Choosing moments to bound the energy of a C₁₄H₁₄ anion with one hexagon in the Hubbard model

The neutral parent is C₁₄H₁₄, with the SMILES [CH2]C=Cc1ccc(C=CC([CH2])=C)cc1. Its 14 carbons, numbered in that order, have one π orbital each, and the 14 bonds are 1–2–…–11, 13–14, 4–14, 7–13 and 10–12. The Hamiltonian is H = −t Σ hᵢⱼ + U Σ nᵢ↑nᵢ↓, where hᵢⱼ = Σσ (c†ᵢσ cⱼσ + h.c.) hops along a bond. Here t = 1 and U = 3, so energies are in units of t.

E₀ is the lowest energy of this finite lattice model with 15 π electrons. Which of 10 families of constraints raise a lower bound on it most?

Bounds are rounded outwards (lower ones down, upper ones up). Unless stated otherwise, gaps and percentages come from the printed numbers.

The Hückel levels are ±2.236, ±1.902, ±1.618, ±1.176, ±1, ±0.618 and 0 (twice), so 15 free electrons leave an open shell, with three in the two orbitals at 0, at a total of −17.10. With the interaction, the best determinant found gives E₀ ≤ −5.990, and a matrix-product state of bond dimension 200 gives E₀ ≤ −7.513. Their difference, 1.523, serves as the correlation energy.

A ground state chosen with total Sᶻ = ½ makes the matrix ⟨A†B⟩ positive semidefinite for A, B in any list of operators, and has ⟨A†(Σnᵢ − 15)⟩ = ⟨A†(Sᶻ − ½)⟩ = 0, so the least ⟨H⟩ under these conditions is a lower bound. The first list has 1, cᵢσ, nᵢ, nᵢ↑nᵢ↓, cᵢ↑cᵢ↓, the spins Sᵢ and their adjoints. Averaging over the four permutations of the atoms that preserve H leaves 791 unknown moments, and the bound is −14.100. No state has the optimal moments found. They make atom 10 empty, single and double with probabilities p₀ = 0.000, p₁ = 1.000 and p₂ = 0.000, for which Cauchy–Schwarz limits √(⟨h₉,₁₀⟩² + ⟨h₁₀,₁₁⟩² + ⟨h₁₀,₁₂⟩²) to √(8p₁)(√p₀ + √p₂) = 0.00, yet they have √(0.827² + 1.282² + 1.282²) = 1.99.

At atom 4 the equations of motion are
  [c₄↑, H] = −c₃↑ − c₅↑ − c₁₄↑ + 3n₄↓c₄↑,
  [n₄↓c₄↑, H] = 3n₄↓c₄↑ − (n₄↓c₃↑ − S⁻₄c₃↓ + c†₃↓c₄↑c₄↓) − (n₄↓c₅↑ − S⁻₄c₅↓ + c†₅↓c₄↑c₄↓) − (n₄↓c₁₄↑ − S⁻₄c₁₄↓ + c†₁₄↓c₄↑c₄↓).
They suggest some of these 10 candidates, each taken together with adjoints, spin-rotated images and i ↔ j:
- Hubbard operators: nᵢ↓cᵢ↑ on the 14 atoms
- bond hops: c†ᵢσ cⱼσ′ on the 14 bonds
- bond pairs: cᵢσ cⱼσ′ on the 14 bonds
- spin-dressed electrons: Sᶻᵢcⱼ↑ + S⁻ᵢcⱼ↓ on the 14 bonds
- charge-dressed electrons: nᵢcⱼ↑ on the 14 bonds
- spin-3/2 operators: S⁺ᵢcⱼ↓ on the 14 bonds
- exchange operators: Sᵢ·Sⱼ on the 14 bonds
- distant spin dressings: Sᶻᵢcₖ↑ + S⁻ᵢcₖ↓ on the 17 pairs i, k two bonds apart
- distant hops: c†ᵢσ cₖσ′ on the 17 pairs i, k two bonds apart
- three-site density matrices: ρ ⪰ 0 on the 17 connected triples

Each round tries every candidate left. The table gives the share of the remaining gap that it closes, and the best is kept. A row ends when its family is kept, and too large means over 3500 moments. Nothing tried in round 3 reaches 2%, so we stop there. Figures for sets whose bounds aren't printed use unrounded values.

candidate | round 1 | round 2 | round 3
Hubbard operators | 82%
bond hops | 77% | 6% | too large
bond pairs | 39% | 0% | 0%
spin-dressed electrons | 0% | 51%
charge-dressed electrons | 49% | 14% | too large
spin-3/2 operators | 0% | 0.5% | too large
exchange operators | 0% | 0% | <0.1%
distant spin dressings | 0% | 34% | too large
distant hops | 0% | 0% | too large
three-site density matrices | 71% | 38% | too large

round | added | moments | largest block | seconds for the kept set | E₀ ≥ | gap/correlation energy
1 | Hubbard operators | 1139 | 32 | 1.2 | −8.679 | 77%
2 | spin-dressed electrons | 2335 | 42 | 8.5 | −8.087 | 38%

The spin-dressed electrons work together with the Hubbard operators: they raise the bound by under 0.001 in round 1, but by 0.592 in round 2. Once the Hubbard operators are in, the gain from bond hops falls from 5.044 to 0.071.

Here are some uncertified moments of the optima found, beside the symmetry-averaged trial state's. Spin correlations are left out where the energy needn't fix them yet.

moment | round 1 | round 2 | trial state
⟨n₁⟩ | 1.056 | 1.066 | 1.097
⟨n₂⟩ | 1.080 | 1.071 | 1.067
⟨n₃⟩ | 1.087 | 1.113 | 1.175
⟨n₄⟩ | 1.084 | 1.081 | 1.082
⟨n₅⟩ | 1.069 | 1.065 | 1.079
⟨n₆⟩ | 1.069 | 1.059 | 1.054
⟨n₇⟩ | 1.084 | 1.085 | 1.112
⟨n₁↑n₁↓⟩ | 0.111 | 0.133 | 0.170
⟨n₂↑n₂↓⟩ | 0.184 | 0.178 | 0.184
⟨n₃↑n₃↓⟩ | 0.154 | 0.192 | 0.259
⟨n₄↑n₄↓⟩ | 0.191 | 0.199 | 0.219
⟨n₅↑n₅↓⟩ | 0.155 | 0.166 | 0.193
⟨n₆↑n₆↓⟩ | 0.156 | 0.163 | 0.180
⟨n₇↑n₇↓⟩ | 0.188 | 0.199 | 0.235
⟨h₁₂⟩ | 1.329 | 1.326 | 1.396
⟨h₂₃⟩ | 1.091 | 1.058 | 0.961
⟨h₃₄⟩ | 0.978 | 1.031 | 1.135
⟨h₄₅⟩ | 0.989 | 0.953 | 0.907
⟨h₅₆⟩ | 1.220 | 1.252 | 1.323
⟨h₆₇⟩ | 0.998 | 0.983 | 0.983
⟨h₇₈⟩ | 0.940 | 0.936 | 0.897
⟨S₁·S₂⟩ | – | −0.407 | −0.420
⟨S₂·S₃⟩ | – | −0.256 | −0.168
⟨S₃·S₄⟩ | – | −0.242 | −0.227
⟨S₄·S₅⟩ | – | −0.217 | −0.140
⟨S₅·S₆⟩ | – | −0.365 | −0.341
⟨S₆·S₇⟩ | – | −0.235 | −0.170

With the multipliers checked in interval arithmetic, the families kept give −8.087 ≤ E₀ ≤ −7.513.